The ³F terms of g¹⁴ with Coulomb repulsion in a trap: a test of Hund's first rule by pair counting

14 electrons occupy the 18 states of one l = 4 shell, without spin–orbit coupling. With n_λ the number of pairs of orbital angular momentum λ,
H = 100 n₀ + 37 n₁ + 25 n₂ − 2 n₃ − 5 n₄ − 21 n₅ − 14 n₆ − 21 n₇ + 26 n₈,
scaled and rounded from Coulomb repulsion between nodeless oscillator orbitals, less its monopole part. Bound E, the lowest of the six ³F terms, and compare it with the term that Hund's rules pick.

Bounds are rounded outwards (lower ones down, upper ones up), the certificate's collected terms down, and the distance to Hund's term up. Gaps and percentages come from the printed numbers.

Hund's term ⁵N occurs once and contains the determinant with m = 4, …, −4 up and m = 4, 3, 2, 1, 0 down. That has n₀ = 5/9, n₁ = 5, n₂ = 25/9, n₃ ≈ 12.17, n₄ = 5, n₅ ≈ 20.02, n₆ = 65/9, n₇ ≈ 28.81 and n₈ = 85/9, so, from the unrounded numbers, E(⁵N) ≈ −620.29.

Minimizing ⟨H⟩ over mean n_λ ≥ 0, under conditions that every state obeys, bounds E from below. Of the 91 pairs, spin 1 makes Y = n₁ + n₃ + n₅ + n₇ = S(S + 1)/2 + 3·14·12/8 = 64 triplets. L = 3 fixes X = 2 n₁ + 6 n₂ + 12 n₃ + 20 n₄ + 30 n₅ + 42 n₆ + 56 n₇ + 72 n₈ at 12 + 14·12·20 = 3372. So E ≥ −1722.0, at n₅ = 673/13, n₆ = 27 and n₇ = 159/13. The squares of the charge and spin multipoles of rank k ≤ 8 can't be negative: G_k = 14 + 2 Σ R_k n_λ ≥ 0 and G′_k = 42 + 2 (Σ_(λ odd) − 3 Σ_(λ even)) R_k n_λ ≥ 0, with the 6j symbol R_k = 9(−1)^λ{4 4 λ; 4 4 k}. The four holes form pairs too. In a channel of w = 2λ + 1 (singlet) or 3(2λ + 1) (triplet) states, reordering the operators counts h_λ = n_λ + w(1 − 2·14/18) ≥ 0 of them, so n₀ ≥ 5/9, n₁ ≥ 5, n₂ ≥ 25/9, n₃ ≥ 35/3, n₄ ≥ 5, n₅ ≥ 55/3, n₆ ≥ 65/9, n₇ ≥ 25 and n₈ ≥ 85/9. With v particles unpaired (the seniority), the quasi-spin Casimir gives n₀ = (14 − v)(6 − v)/36. The levels divide into 1 with v = 2 and 5 with v = 4, so n₀ ≤ 4/3.

Each step imposes the violated condition that raises the bound most. Only the closest runners-up are named, and bounds come from the unrounded minima.
1. G₂ = 14 + (1540 n₀ + 1309 n₁ + 883 n₂ + 334 n₃ − 230 n₄ − 665 n₅ − 791 n₆ − 392 n₇ + 784 n₈)/770 is −64.7 there. Imposing G₂ ≥ 0 gives E ≥ −934.1, at n₂ ≈ 9.20, n₃ ≈ 14.17, n₄ ≈ 17.80 and n₇ ≈ 49.83. In its place, n₈ ≥ 85/9 would give −1344.3, n₁ ≥ 5 would give −1432.0 and G′₆ (which was −37) would give −1453.2.
2. G₄ = 14 + (2002 n₀ + 1001 n₁ − 299 n₂ − 949 n₃ − 467 n₄ + 581 n₅ + 721 n₆ − 784 n₇ + 196 n₈)/1001 is −49.5 there. Imposing G₄ ≥ 0 gives E ≥ −681.4, at n₂ ≈ 20.66, n₅ ≈ 29.93, n₆ = 7/15, n₇ ≈ 34.07 and n₈ ≈ 5.87. In its place, n₅ ≥ 55/3 would give −788.5, n₈ ≥ 85/9 would give −802.5 and G′₇ (which was −29) would give −825.0.
3. Imposing n₀ ≥ 5/9 gives E ≥ −656.8, at n₀ = 5/9, n₂ ≈ 20.28, n₅ ≈ 28.89, n₆ = 8/9, n₇ ≈ 35.11 and n₈ ≈ 5.28. In its place, G₆ (which was −36) would give −661.8.
4. G′₂ = 42 − (4620 n₀ − 1309 n₁ + 2649 n₂ − 334 n₃ − 690 n₄ + 665 n₅ − 2373 n₆ + 392 n₇ + 2352 n₈)/770 is −87.3 there. Imposing G′₂ ≥ 0 gives E ≥ −638.4, at n₀ = 5/9, n₂ ≈ 4.84, n₃ = 679/33, n₅ = 860/39, n₆ = 953/90, n₇ ≈ 21.37 and n₈ ≈ 11.01. In its place, G₆ (which was −33) would give −638.5.
5. Imposing n₄ ≥ 5 gives E ≥ −633.3, at n₀ = 5/9, n₂ ≈ 0.904, n₃ ≈ 21.49, n₄ = 5, n₅ ≈ 24.50, n₆ = 641/90, n₇ ≈ 18.01 and n₈ = 738/55. In its place, n₁ ≥ 5 would give −637.6.
6. Imposing n₁ ≥ 5 gives E ≥ −632.5, at n₀ = 5/9, n₁ = 5, n₂ ≈ 8.14, n₃ ≈ 7.61, n₄ = 5, n₅ ≈ 18.73, n₆ ≈ 7.58, n₇ ≈ 32.66 and n₈ ≈ 5.73. In its place, G₇ (which was −13) would give −632.9.
7. Imposing n₈ ≥ 85/9 gives E ≥ −624.7, at n₀ = 5/9, n₁ = 5, n₂ ≈ 2.06, n₃ ≈ 9.03, n₄ ≈ 12.71, n₅ ≈ 22.50, n₆ ≈ 2.23, n₇ ≈ 27.47 and n₈ = 85/9. In its place, n₃ ≥ 35/3 would give −628.9.
8. G′₆ = 42 − (8580 n₀ + 143 n₁ − 4407 n₂ − 442 n₃ + 3090 n₄ + 1205 n₅ + 1803 n₆ + 152 n₇ + 48 n₈)/1430 is −5.2 there. Imposing G′₆ ≥ 0 gives E ≥ −611.3, at n₀ = 5/9, n₁ = 5, n₂ ≈ 2.84, n₃ ≈ 9.23, n₄ ≈ 10.38, n₅ ≈ 23.04, n₆ ≈ 3.78, n₇ ≈ 26.72 and n₈ = 85/9. In its place, n₂ ≥ 25/9 would give −612.4.
9. Imposing n₆ ≥ 65/9 gives E ≥ −610.8, at n₀ = 5/9, n₁ = 5, n₂ ≈ 1.61, n₃ ≈ 12.83, n₄ ≈ 8.17, n₅ ≈ 20.53, n₆ = 65/9, n₇ ≈ 25.64 and n₈ = 85/9. In its place, G₅ (which was −6.9) would give −610.8.
10. Imposing n₂ ≥ 25/9 gives E ≥ −599.3, at n₀ = 5/9, n₁ = 5, n₂ = 25/9, n₃ ≈ 11.59, n₄ = 7, n₅ ≈ 21.99, n₆ = 65/9, n₇ ≈ 25.41 and n₈ = 85/9.
11. Imposing n₃ ≥ 35/3 gives E ≥ −598.9, at n₀ = 5/9, n₁ = 5, n₂ = 25/9, n₃ = 35/3, n₄ ≈ 6.89, n₅ ≈ 21.96, n₆ ≈ 7.33, n₇ ≈ 25.37 and n₈ = 85/9.
Now all 25 hold. For a certificate, subtract the conditions with rounded multipliers, collect terms, and give all 91 pairs the lowest coefficient:
H ≥ H − 8.75 G₂ − 82.5 h₀ − 32.23 h₁ − 25.68 h₈ − 15.68 h₂ − 5.5 h₃ + 9.864 (Y − 64) + 0.1193 (X − 3372)
≥ −598.837 − 0.003 n₁ + 0.001 n₂ − 0.001 n₄ − 0.001 n₅ − 0.001 n₆ − 0.001 n₇
≥ −598.837 − 91·0.003 ≥ −599.2. The unrounded certificate, which isn't printed, proves the stronger −598.9.

The best ³F vector in 52 determinants, with n_λ ≈ 0.56, 5.01, 3.18, 12.36, 6.33, 20.69, 7.48, 25.94, 9.45, gives E ≤ −573.9. Its excess of 25.3 over −599.2 comes from the certificate's terms (multiplier times value in the unrounded state), led by 8.75·1.61 for G₂ (56%), 15.68·0.407 for h₂ (25%) and 5.5·0.691 for h₃ (15%). The linear program (7 ms) leaves a gap of 54% of 46.4, that vector's distance to ⁵N. For O cubic in the fermion operators, O†O + OO† ≥ 0 has no three-body part. These T1 and T2 conditions (0.1 s) raise the bound to −586.7 (gap 28%).
So 33.5 ≤ E − E(⁵N) ≤ 46.4, with the lower bound from the run with T1 and T2, whose own certificate isn't printed. The ³F terms obey Hund's first rule, as is proved from step 8 on.

Lower and upper bounds on the lowest term of each of these types, measured from ⁵N:
term | how many | linear program | + T1, T2 | at most
³P | 4 | 22.6 | 35.5 | 47.4
³D | 3 | 22.0 | 34.7 | 48.2
³F | 6 | 21.3 | 33.5 | 46.4
³G | 5 | 20.3 | 32.0 | 49.6
³H | 7 | 19.1 | 30.0 | 46.2
³I | 5 | 17.7 | 27.7 | 44.0
³K | 6 | 16.0 | 25.0 | 42.6
³L | 4 | 14.1 | 21.9 | 33.6
³M | 4 | 12.0 | 18.5 | 25.7